Bound states of a network with three attractive vertices and two leads

The wires are CD, EF of length 1; EG, FH, HI of length 2; AB, AC, BJ, CE, GJ of length 3. Half-infinite leads start at H and I. A continuous ψ has the energy ∫ψ′² + Σαψ(vertex)², with α = −1 at J; α = −1/2 at B and I; α = 0 at D and H; α = 1 at E and G; α = 2 at A and F; α = 3 at C. Count the levels λ = −κ² below the continuum, and bound them.

Bounds on λ and κ are rounded outwards (lower ones down, upper ones up), and for the supersolution κ coth κℓ is rounded down and κ/sinh κℓ up. Percentages and factors come from the printed bounds, and are rounded up.

For given vertex values, named after the vertices, the least energy is approached with ψ linear on the wires and nearly constant on the leads:

8A²/3 + B²/6 + 14C²/3 + D² + 17E²/6 + 7F²/2 + 11G²/6 + H² − J²/3 − 2AB/3 − 2AC/3 − 2BJ/3 − 2CD − 2CE/3 − 2EF − EG − FH − 2GJ/3 − HI
= (D − C)² + (8/3)(A − B/8 − C/8)² + (1/8)(B − C/3 − 8J/3)² + (65/18)(C − 6E/65 − 2J/65)² + (7/2)(F − 2E/7 − H/7)² + (11/6)(G − 3E/11 − 2J/11)² − (2759/2145)(J + 7E/89)² + (1488/623)(E − 89H/1488)² + (1369/1488)(H − 744I/1369)² − (372/1369)I².

With two negative squares, there are exactly two negative levels.

Cutting every wire at its midpoint lowers all levels, and forcing ψ = 0 at a vertex's neighbours raises the lowest. Either way, each attractive vertex is left at the centre of a star, whose κ solves one equation.

vertex | cut star | pinned star
B | κ[2 tanh(3κ/2)] = 1/2, κ ≤ 0.436 | unbound: Σ1/ℓ = 2/3 ≥ 1/2
I | κ[1 + tanh(κ)] = 1/2, κ ≤ 0.37 | unbound: Σ1/ℓ = 1/2 ≥ 1/2
J | κ[2 tanh(3κ/2)] = 1, κ ≤ 0.661 | κ[2 coth(3κ)] = 1, κ ≥ 0.429

So −0.437 ≤ λ₁ ≤ −0.184.

For given vertex values, the least energy plus κ²∫ψ² is a quadratic form. Its matrix Q has the diagonal α + κ×(leads) + Σκ coth κℓ and the off-diagonals −κ/sinh κℓ. At κ = 0.51, (κ coth κℓ, κ/sinh κℓ) is (1.085, 0.958) for ℓ = 1; (0.662, 0.423) for ℓ = 2; (0.560, 0.232) for ℓ = 3. Rounded down and applied to (2, 20, 1, 1, 2, 1, 6, 1, 1, 51), Q gives

A: 3.120×2 − 0.232×(20 + 1) = 1.368
B: 0.620×20 − 0.232×(2 + 51) = 0.104
C: 5.205×1 − 0.232×(2 + 2) − 0.958×1 = 3.319
D: 1.085×1 − 0.958×1 = 0.127
E: 3.307×2 − 0.232×1 − 0.958×1 − 0.423×6 = 2.886
F: 3.747×1 − 0.958×2 − 0.423×1 = 1.408
G: 2.222×6 − 0.423×2 − 0.232×51 = 0.654
H: 1.834×1 − 0.423×(1 + 1) = 0.988
I: 0.672×1 − 0.423×1 = 0.249
J: 0.120×51 − 0.232×(20 + 6) = 0.088

Such a positive vector with no negative row (a supersolution) makes Q positive semidefinite, so λ₁ ≥ −0.2601. In general Q has one negative pivot for each level below −κ². Take the pivots from A to J.

At κ = 0.507 they are 3.12, 0.598, 5.18, 0.907, 3.29, 3.47, 2.16, 1.78, 0.567, 0.00011, and at 0.506 the negative one is J's −0.0020, so −0.2571 ≤ λ₁ ≤ −0.2560.
At κ = 0.185 they are 2.73, 0.197, 4.70, 0.801, 2.87, 3.19, 1.80, 1.15, 0.00077, −0.838, and at 0.184 the negative ones are I's −0.00085 and J's −0.83, so −0.03423 ≤ λ₂ ≤ −0.03385.

Against those upper bounds, κ² of the deepest cut stars overstates the binding energies by at most 71% and a factor of 5.7, and the supersolution, with κ set just above the numerical ground state's, overstates the first by at most 1.7%.